Ground-state bootstrap of an anharmonic well in a magnetic field

A spinless particle of unit mass and charge moves in ℝ², with ħ = 1, in a uniform field B = 0.5 across the plane. H = ½(p − A)² + V, with A = ½B(−y, x) and
  V = −3(x² + y²) + (x² + y²)² + 0.5x²y².
Bound the ground energy E₀ on both sides.

Bounds, including those on V and trial energies, are rounded outwards (lower ones down, upper ones up). Widths and growth factors come from the printed numbers, and keep two significant digits.

Expanded,
  H = 0.5p_x² + 0.5p_y² − 0.25xp_y + 0.25yp_x + x⁴ + 2.5x²y² + y⁴ − 2.96875x² − 2.96875y².
Means are averaged over the symmetries (x, y) → (−x, −y); y → −y with complex conjugation; (x, y) → (y, −x). The equations of motion are
  i[H, x] = p_x + 0.25y
  i[H, y] = p_y − 0.25x
  i[H, p_x] = 0.25p_y − 4x³ − 5xy² + 5.9375x
  i[H, p_y] = −0.25p_x − 5x²y − 4y³ + 5.9375y
and stationarity gives
  O = xp_x: (16⟨p_x²⟩ + 4⟨xp_y⟩ + 4⟨yp_x⟩ − 64⟨x⁴⟩ − 80⟨x²y²⟩ + 95⟨x²⟩)/16 = 0
  O = yp_y: (16⟨p_y²⟩ − 4⟨xp_y⟩ − 4⟨yp_x⟩ − 80⟨x²y²⟩ − 64⟨y⁴⟩ + 95⟨y²⟩)/16 = 0
No operator lowers the ground energy, so ⟨O†[H, O]⟩ ≥ 0:
  O = x − iy: −⟨xp_y⟩ + ⟨yp_x⟩ + 0.25⟨x²⟩ + 0.25⟨y²⟩ + 1 ≥ 0
  O = p_x + ip_y: (−4⟨p_x²⟩ − 4⟨p_y²⟩ + 64⟨x³p_y⟩ − 80⟨x²yp_x⟩ + 80⟨xy²p_y⟩ − 64⟨y³p_x⟩ − 95⟨xp_y⟩ + 95⟨yp_x⟩ + 136⟨x²⟩ + 136⟨y²⟩ − 95)/16 ≥ 0
  O = p_x − ip_y: (4⟨p_x²⟩ + 4⟨p_y²⟩ − 64⟨x³p_y⟩ + 80⟨x²yp_x⟩ − 80⟨xy²p_y⟩ + 64⟨y³p_x⟩ + 95⟨xp_y⟩ − 95⟨yp_x⟩ + 136⟨x²⟩ + 136⟨y²⟩ − 95)/16 ≥ 0
  O = p_x − ix: (−32⟨p_x²⟩ + 8⟨xp_y⟩ − 8⟨yp_x⟩ − 128⟨x⁴⟩ − 160⟨x²y²⟩ + 382⟨x²⟩ + 80⟨y²⟩ − 79)/32 ≥ 0
  O = p_y − iy: (−32⟨p_y²⟩ + 8⟨xp_y⟩ − 8⟨yp_x⟩ − 160⟨x²y²⟩ − 128⟨y⁴⟩ + 80⟨x²⟩ + 382⟨y²⟩ − 79)/32 ≥ 0
Products of x and p are Weyl-ordered.

The lowest Landau level and V ≥ −2.251, which a sum of squares proves, give E₀ ≥ −2.001. With mixed moments, H equals −2 + 0.52x²y² + Σ v†Gv, where the positive pivots of G's Gaussian elimination show that it is a sum of squares:
  v = (y², x², 1), G = [1, 0.99, −1.589375; 0.99, 1, −1.589375; −1.589375, −1.589375, 2.64], pivots ≈ 1.0, 0.020, 0.10
    v†Gv = x⁴ + 1.98x²y² + y⁴ − 3.17875x² − 3.17875y² + 2.64
  v = (p_y, ip_x, iy, x), G = [0.5, −0.19, −0.32, −0.125; −0.19, 0.5, 0.125, 0.32; −0.32, 0.125, 0.21, 0.08; −0.125, 0.32, 0.08, 0.21], pivots ≈ 0.50, 0.43, 0.0052, 0.0043
    v†Gv = 0.5p_x² + 0.5p_y² − 0.25xp_y + 0.25yp_x + 0.21x² + 0.21y² − 0.64
So E₀ ≥ −2.

By themselves, squares O†O with O above weight 2 add nothing, since their leading terms can't cancel. They count in the rows that impose both ⟨O†O⟩ ≥ 0 and ⟨O†[H, O]⟩ ≥ 0. The weights are 1 for x and y and 2 for each momentum. The table has the least and greatest ⟨H⟩ that the constraints allow, for all O up to a weight, from exactly checked semidefinite duals. The width between them is relative to E₀ − min V ≈ 1.56.

constraints | free moments | lower | upper | width | seconds
squares only | 5 | −1.88 | none | — | 0.02
both, weight 2 | 5 | −1.88 | −0.24 | 1.1 | 0.03
both, weight 3 | 10 | −0.749 | −0.24 | 0.33 | 0.05
both, weight 4 | 16 | −0.6866 | −0.53 | 0.10 | 0.1
both, weight 5 | 25 | −0.685243 | −0.6831 | 0.0014 | 0.3
both, weight 6 | 35 | −0.68522265 | −0.685207 | 1.0×10⁻⁵ | 1
both, weight 7 | 49 | −0.68522217 | −0.68522203 | 9.0×10⁻⁸ | 7

A trial state with 46 oscillator states a mode gives E₀ ≤ −0.68522215. With constraints left out at weight 5, each bound's distance from the opposite end of the best interval, [−0.68522217, −0.68522215], grows by the factor in brackets:

restriction | lower | upper
momenta appear in no product | −0.83 (×6900) | −0.24 (×210)
no product of two momenta | −0.6875 (×110) | −0.53 (×73)
no O above weight 2 mixes variables | −0.82 (×6500) | −0.35 (×160)
⟨O†[H, O]⟩ ≥ 0 only to weight 4, stationarity kept | −0.6866 (×66) | −0.53 (×73)
⟨O†O⟩ only to weight 4 | −0.68548 (×12) | −0.645 (×19)

With ⟨H⟩ at most the trial state's energy, the constraints bound other means, beside uncertified values.

mean of | certified at weight 5 | an optimum with squares only
L = xp_y − yp_x | [0.00070, 0.00091] | 0 within 10⁻⁴
x² + y² | [1.10872, 1.10884] | 1.58
(x² + y²)² | [1.85638, 1.85659] | 2.51

The trial states (x + iy)ᵐ exp(−(x² + y²)/4v) have energies
  m = 0: 0.25/v − 5.9375v + 8.5v² ≤ −0.400 at v = 0.43
  m = 1: 0.5/v − 0.25 − 11.875v + 25.5v² ≤ 0.124 at v = 0.33
At B = 0, weight 5 and a trial state put the ground energy in [−0.719979, −0.719960], so the diamagnetic shift is in [0.0347378, 0.0347569]. In other fields, at weight 5:

B | E₀ | ⟨xp_y − yp_x⟩
0.25 | [−0.7113, −0.7090] | [−0.0002, 0.0015]
0.75 | [−0.6424, −0.6404] | [0.0008, 0.0031]
1 | [−0.5832, −0.5815] | [0.0013, 0.0041]